Order of two Bloch levels at M in a hexagonal lattice with plane group p6mm

A particle in the infinite continuum has H = −∇² + V, with

V = −0.3 C₁ + 0.2 C₂
C₁ = cos(2x − y) + cos(x − 2y) + cos(x + y)
C₂ = cos(3x − 2y) + cos(3x − y) + cos(2x − 3y) + cos(2x + y) + cos(x − 3y) + cos(x + 2y)

The coordinates are the phases bᵢ·r of the cell's reciprocal basis, so ∇² = ∂x² + ∂x∂y + ∂y², with energies in units of ħ²b₁²/2m. Reciprocal vectors G = (h, j) have integer entries, and |G|² = h² + hj + j².

At Bloch vector k = (1/2, 0), sector A is even under (x, y) → (x, x − y), and odd under (−x, −x + y). Sector B is even under (−x, −x + y) and (x, x − y). Bound their lowest levels, E_A and E_B, and Δ = E_B − E_A.

Bounds are rounded outwards (lower ones down, upper ones up). Percentages, and bounds on Δ for this V, come from the printed numbers.

Term by term V ≥ −(0.3×3 + 0.2×6) = −2.1, and subdividing the cell proves V ≥ v = −1.51.

Sector A has symmetrized waves of kinetic energy 0.25, 1.75, 2.25, …, of which 15 are needed.

function | kinetic energy t | mean square
f₁ = sin(x/2) | 0.25 | 1/2
f₂ = sin(3x/2 − y) + sin(x/2 + y) | 1.75 | 1
f₃ = sin(3x/2) | 2.25 | 1/2
f₄ = sin(3x/2 − 2y) − sin(x/2 − 2y) | 3.25 | 1
f₅ = sin(5x/2 − y) + sin(3x/2 + y) | 4.75 | 1
f₆ = sin(5x/2 − 2y) + sin(x/2 + 2y) | 5.25 | 1
f₇ = sin(5x/2) | 6.25 | 1/2
f₈ = sin(5x/2 − 3y) − sin(x/2 − 3y) | 7.75 | 1
f₉ = sin(7x/2 − 2y) + sin(3x/2 + 2y) | 9.25 | 1
f₁₀ = sin(7x/2 − y) + sin(5x/2 + y) | 9.75 | 1
f₁₁ = sin(7x/2) | 12.25 | 1/2
f₁₂ = sin(5x/2 − 4y) − sin(3x/2 − 4y) | 12.25 | 1
f₁₃ = sin(7x/2 − 4y) − sin(x/2 − 4y) | 14.25 | 1
f₁₄ = sin(9x/2 − 2y) + sin(5x/2 + 2y) | 15.25 | 1
f₁₅ = sin(9x/2 − 3y) + sin(3x/2 + 3y) | 15.75 | 1

C₁f₁ = −(1/2) f₂ + (1/2) f₄ + (1/2) f₅
C₂f₁ = −(1/2) f₅ − (1/2) f₆ + (1/2) f₈ + (1/2) f₉ + (1/2) f₁₀
Vf₁ = 0.15 f₂ − 0.15 f₄ − 0.25 f₅ − 0.1 f₆ + 0.1 f₈ + 0.1 f₉ + 0.1 f₁₀
C₁f₂ = −f₁ + (1/2) f₂ − (1/2) f₄ + f₇ + (1/2) f₈ + (1/2) f₉
C₂f₂ = −(1/2) f₂ − f₃ + (1/2) f₄ − (1/2) f₈ + (1/2) f₁₀ + f₁₁ + (1/2) f₁₂ + (1/2) f₁₃ + (1/2) f₁₄ + (1/2) f₁₅
Vf₂ = 0.3 f₁ − 0.25 f₂ − 0.2 f₃ + 0.25 f₄ − 0.3 f₇ − 0.25 f₈ − 0.15 f₉ + 0.1 f₁₀ + 0.2 f₁₁ + 0.1 f₁₂ + 0.1 f₁₃ + 0.1 f₁₄ + 0.1 f₁₅

So f₁ has energy θ = 0.25, and squared couplings (after normalization) w₂ = 0.15²×2 = 0.045, w₄ = 0.15²×2 = 0.045, w₅ = 0.25²×2 = 0.125, w₆ = 0.1²×2 = 0.02, w₈ = 0.1²×2 = 0.02, w₉ = 0.1²×2 = 0.02 and w₁₀ = 0.1²×2 = 0.02. Orthogonal to f₁ and f₂, H ≥ t + v ≥ 2.25 − 1.51 = 0.74. So E = 0.118 is a lower bound if the Schur complement of H − E on f₁ and f₂ is nonnegative. Each other function lowers that by at most the product of its couplings over t + v − E, which leaves 1/2 × [[a, b], [b, c]], with
a = 0.132 − 0.045/1.622 − 0.125/3.122 − 0.02/3.622 − 0.02/6.122 − 0.02/7.622 − 0.02/8.122 ≥ 0.0503
c = 2.764 − 0.04/0.622 − 0.125/1.622 − 0.09/4.622 − 0.125/6.122 − 0.045/7.622 − 0.02/8.122 − 0.06/10.622 − 0.02/12.622 − 0.02/13.622 − 0.02/14.122 ≥ 2.5642
|b| = |0.3 + 0.075/1.622 + 0.05/6.122 + 0.03/7.622 − 0.02/8.122| ≤ 0.3559
As a > 0 and ac ≥ b², E_A ≥ 0.118. From above, f₁ + u f₂ has energy (0.25 + 0.6 u + 3 u²)/(1 + 2 u²), and u = −0.12 gives E_A ≤ 0.216.

Sector B starts at t = 0.25, 0.75, 1.75, …, of which 16 are needed.

function | t | mean square
g₁ = cos(x/2) | 0.25 | 1/2
g₂ = cos(3x/2 − y) + cos(x/2 + y) | 1.75 | 1
g₃ = cos(3x/2) | 2.25 | 1/2
g₄ = cos(3x/2 − 2y) + cos(x/2 − 2y) | 3.25 | 1
g₅ = cos(5x/2 − y) + cos(3x/2 + y) | 4.75 | 1
g₆ = cos(5x/2 − 2y) + cos(x/2 + 2y) | 5.25 | 1
g₇ = cos(5x/2) | 6.25 | 1/2
g₈ = cos(3x/2 − 3y) | 6.75 | 1/2
g₉ = cos(5x/2 − 3y) + cos(x/2 − 3y) | 7.75 | 1
g₁₀ = cos(7x/2 − 2y) + cos(3x/2 + 2y) | 9.25 | 1
g₁₁ = cos(7x/2 − y) + cos(5x/2 + y) | 9.75 | 1
g₁₂ = cos(7x/2) | 12.25 | 1/2
g₁₃ = cos(5x/2 − 4y) + cos(3x/2 − 4y) | 12.25 | 1
g₁₄ = cos(7x/2 − 4y) + cos(x/2 − 4y) | 14.25 | 1
g₁₅ = cos(9x/2 − 2y) + cos(5x/2 + 2y) | 15.25 | 1
g₁₆ = cos(9x/2 − 3y) + cos(3x/2 + 3y) | 15.75 | 1

C₁g₁ = (1/2) g₂ + (1/2) g₄ + (1/2) g₅
C₂g₁ = (1/2) g₅ + (1/2) g₆ + g₈ + (1/2) g₉ + (1/2) g₁₀ + (1/2) g₁₁
Vg₁ = −0.15 g₂ − 0.15 g₄ − 0.05 g₅ + 0.1 g₆ + 0.2 g₈ + 0.1 g₉ + 0.1 g₁₀ + 0.1 g₁₁
C₁g₂ = g₁ + (1/2) g₂ + (1/2) g₄ + g₇ + (1/2) g₉ + (1/2) g₁₀
C₂g₂ = (1/2) g₂ + g₃ + (1/2) g₄ + g₆ + (1/2) g₉ + (1/2) g₁₁ + g₁₂ + (1/2) g₁₃ + (1/2) g₁₄ + (1/2) g₁₅ + (1/2) g₁₆
Vg₂ = −0.3 g₁ − 0.05 g₂ + 0.2 g₃ − 0.05 g₄ + 0.2 g₆ − 0.3 g₇ − 0.05 g₉ − 0.15 g₁₀ + 0.1 g₁₁ + 0.2 g₁₂ + 0.1 g₁₃ + 0.1 g₁₄ + 0.1 g₁₅ + 0.1 g₁₆

Here θ = 0.25, and w₂ = 0.15²×2 = 0.045, w₄ = 0.15²×2 = 0.045, w₅ = 0.05²×2 = 0.005, w₆ = 0.1²×2 = 0.02, w₈ = 0.2² = 0.04, w₉ = 0.1²×2 = 0.02, w₁₀ = 0.1²×2 = 0.02 and w₁₁ = 0.1²×2 = 0.02. Keeping g₁ and g₂, with E = −0.77 below 0.75 − 1.51:
a = 1.02 − 0.045/2.51 − 0.005/4.01 − 0.02/4.51 − 0.04/6.01 − 0.02/7.01 − 0.02/8.51 − 0.02/9.01 ≥ 0.982
c = 4.94 − 0.04/1.51 − 0.005/2.51 − 0.08/4.51 − 0.09/5.51 − 0.005/7.01 − 0.045/8.51 − 0.02/9.01 − 0.06/11.51 − 0.02/13.51 − 0.02/14.51 − 0.02/15.01 ≥ 4.859
|b| = |−0.3 − 0.015/2.51 − 0.04/4.51 + 0.01/7.01 + 0.03/8.51 − 0.02/9.01| ≤ 0.313
As a > 0 and ac ≥ b², E_B ≥ −0.77. From above, g₁ + u g₂ has energy (0.25 − 0.6 u + 3.4 u²)/(1 + 2 u²), and u = 0.1 gives E_B ≤ 0.22.

So far −0.986 ≤ Δ ≤ 0.102, which leaves the order open. Now let P project on a sector's n functions of least kinetic energy, listed above or not. Ritz's upper bound ignores the rest. Schur's lower bound keeps the couplings to them, but lowers V to −1.51 among them. Aronszajn's lowers W = V + 1.51 ≥ 0 to WP(PWP)⁻¹PW, and also bounds the second level, which Temple's inequality needs.

sector | n | Ritz (upper) | Schur | Aronszajn | Temple | (upper − best lower)/splitting | time
A | 1 | 0.25 | −0.01 | 0.01 | −1.47 | 768% | 4 ms
A | 3 | 0.215 | 0.119 | 0.127 | −0.021 | 281% | 4 ms
A | 7 | 0.161 | 0.147 | 0.147 | 0.091 | 45% | 4 ms
A | 16 | 0.149566 | 0.149474 | 0.149475 | 0.148332 | 0.29% | 5 ms
A | 36 | 0.14948055 | 0.14948052 | 0.14948052 | 0.14948010 | 9.6×10⁻⁵% | 7 ms
B | 1 | 0.25 | −0.77 | −0.77 | no bound | 3263% | 3 ms
B | 3 | 0.220 | 0.153 | 0.161 | −0.981 | 189% | 4 ms
B | 7 | 0.195 | 0.177 | 0.177 | −0.155 | 58% | 4 ms
B | 16 | 0.18085 | 0.18073 | 0.18073 | 0.17543 | 0.38% | 4 ms
B | 36 | 0.18074245 | 0.18074242 | 0.18074242 | 0.18073931 | 9.6×10⁻⁵% | 6 ms

Hence 0.03126187 ≤ Δ ≤ 0.03126193, and A is lower. Among all the levels at this k (uncertified), E_A is band 1 and E_B is band 2.

First-order perturbation theory gives Δ = 0, missing the splitting. Second order gives 0.25 − 0.045/1.5 − 0.045/3 − 0.125/4.5 − 0.02/5 − 0.02/7.5 − 0.02/9 − 0.02/9.5 ≈ 0.16623 for A, which is provably too high, by about 54% of |Δ|. For B it gives 0.25 − 0.045/1.5 − 0.045/3 − 0.005/4.5 − 0.02/5 − 0.04/6.5 − 0.02/7.5 − 0.02/9 − 0.02/9.5 ≈ 0.18674, which is provably too high, by about 19% of |Δ|.

By Hellmann–Feynman, ⟨C⟩ is a level's slope in that term's amplitude. Every term has mean 0 in f₁ and g₁. The means in the converged states are uncertified, and the last column is proved.

term | mean in state A | in state B | Δ without the term
C₁ | 0.54 | 0.39 | [−0.00568, −0.00567]
C₂ | −0.27 | −0.17 | [−0.000001, 0.000001]

Removing C₁ reverses the order.